He⁺ in a spherical cavity with a screening cloud and a Robin wall: local-energy bounds

In atomic units, H = −½∇² − 2/r + 6 − 8r² acts in the 3D continuum region r < 0.5, with ∂ψ/∂r = ½ψ at r = 0.5. The terms after the first two are the potential of a uniform cloud of charge −2 that fills the ball. Bound E, the lowest level with ℓ = 1, from both sides. Levels are counted within that sector.

Bounds are rounded outwards (lower ones down, upper ones up). Gaps come from the printed numbers.

Put r = ½x and write the radial function as r f(x). On 0 < x < 1,
  Hf = [−2x f″ − 8f′ − (4 − 6x + 2x³)f]/x.
The boundary condition is f′(1) = −(3/4)f(1). If f > 0 inside, E lies between the extremes of the local energy e = Hf/f (Barta). For e to stay finite, f needs f′(0) = −½f(0) (the cusp).

Degree 2 allows:
  f = 22 − 11x + x²,
  f′ = −11 + 2x,
  f″ = 2,
  x·Hf = 156x − 70x² − 38x³ + 22x⁴ − 2x⁵,
  e = (156 − 70x − 38x² + 22x³ − 2x⁴)/(22 − 11x + x²).
Expand both polynomials in x^j(1 − x)^(4 − j):
j | numerator | denominator | ratio
0 | 156 | 22 | 7.09
1 | 554 | 77 | 7.19
2 | 688 | 100 | 6.88
3 | 360 | 57 | 6.32
4 | 68 | 12 | 5.67
The denominators are positive, so f has no other zero and e is a weighted mean of the ratios. Rows 4 and 1, rounded outwards, prove 5.66 ≤ E ≤ 7.20.

Degree 5 does better:
  f = 1662 − 831x + 152x² − 14x³ − 55x⁴ + 18x⁵,
  f′ = −831 + 304x − 42x² − 220x³ + 90x⁴,
  f″ = 304 − 84x − 660x² + 360x³,
  x·Hf = 10256x − 5090x² + 724x³ + 358x⁴ − 706x⁵ + 136x⁶ + 110x⁷ − 36x⁸,
  e = (10256 − 5090x + 724x² + 358x³ − 706x⁴ + 136x⁵ + 110x⁶ − 36x⁷)/(1662 − 831x + 152x² − 14x³ − 55x⁴ + 18x⁵).
Expand both polynomials in x^j(1 − x)^(7 − j):
j | numerator | denominator | ratio
0 | 10256 | 1662 | 6.17088
1 | 66702 | 10803 | 6.17440
2 | 185560 | 30068 | 6.17134
3 | 286588 | 46451 | 6.16968
4 | 265126 | 42959 | 6.17161
5 | 146432 | 23726 | 6.17179
6 | 44568 | 7223 | 6.17029
7 | 5752 | 932 | 6.17167
Rows 3 and 1 prove 6.16968 ≤ E ≤ 6.17440. Subdivision sharpens that to 6.17087 ≤ E ≤ 6.17231, with e least at x = 0.

The next level in the sector is Δ ≈ 60.0 higher. Polynomials fitted to flatten e about a numerical solution's energy, checked exactly, give:
degree | lower | upper | gap/Δ | seconds
4 | 6.131 | 6.221 | 0.0015 | 0.006
6 | 6.17098 | 6.17148 | 8.3e-6 | 0.01
8 | 6.1712214 | 6.1712286 | 1.2e-7 | 0.01

At E ≈ 6.1712 the eigenfunction's series begins 1 − 0.5x + 0.0914x² − 0.00778x³ − 0.0354x⁴ + 0.0143x⁵, and f/1662 begins 1 − 0.5x + 0.0915x² − 0.00842x³ − 0.0331x⁴ + 0.0108x⁵. The printed f of degree 5 has ⟨r⟩ ≈ 0.4029, against 0.4029 for the eigenfunction (both uncertified). Its bounds are 2.4e-5 Δ apart, while its mean energy agrees with E to 1e-8 Δ.

Local-energy bounds on the lowest level at four values of ℓ:
ℓ | lower | upper
0 | −2.817 | −2.816
1 | 6.171 | 6.172
2 | 19.743 | 19.744
3 | 37.985 | 37.986
So E lies above the lowest level of ℓ = 0, and below every level of ℓ = 2 and 3.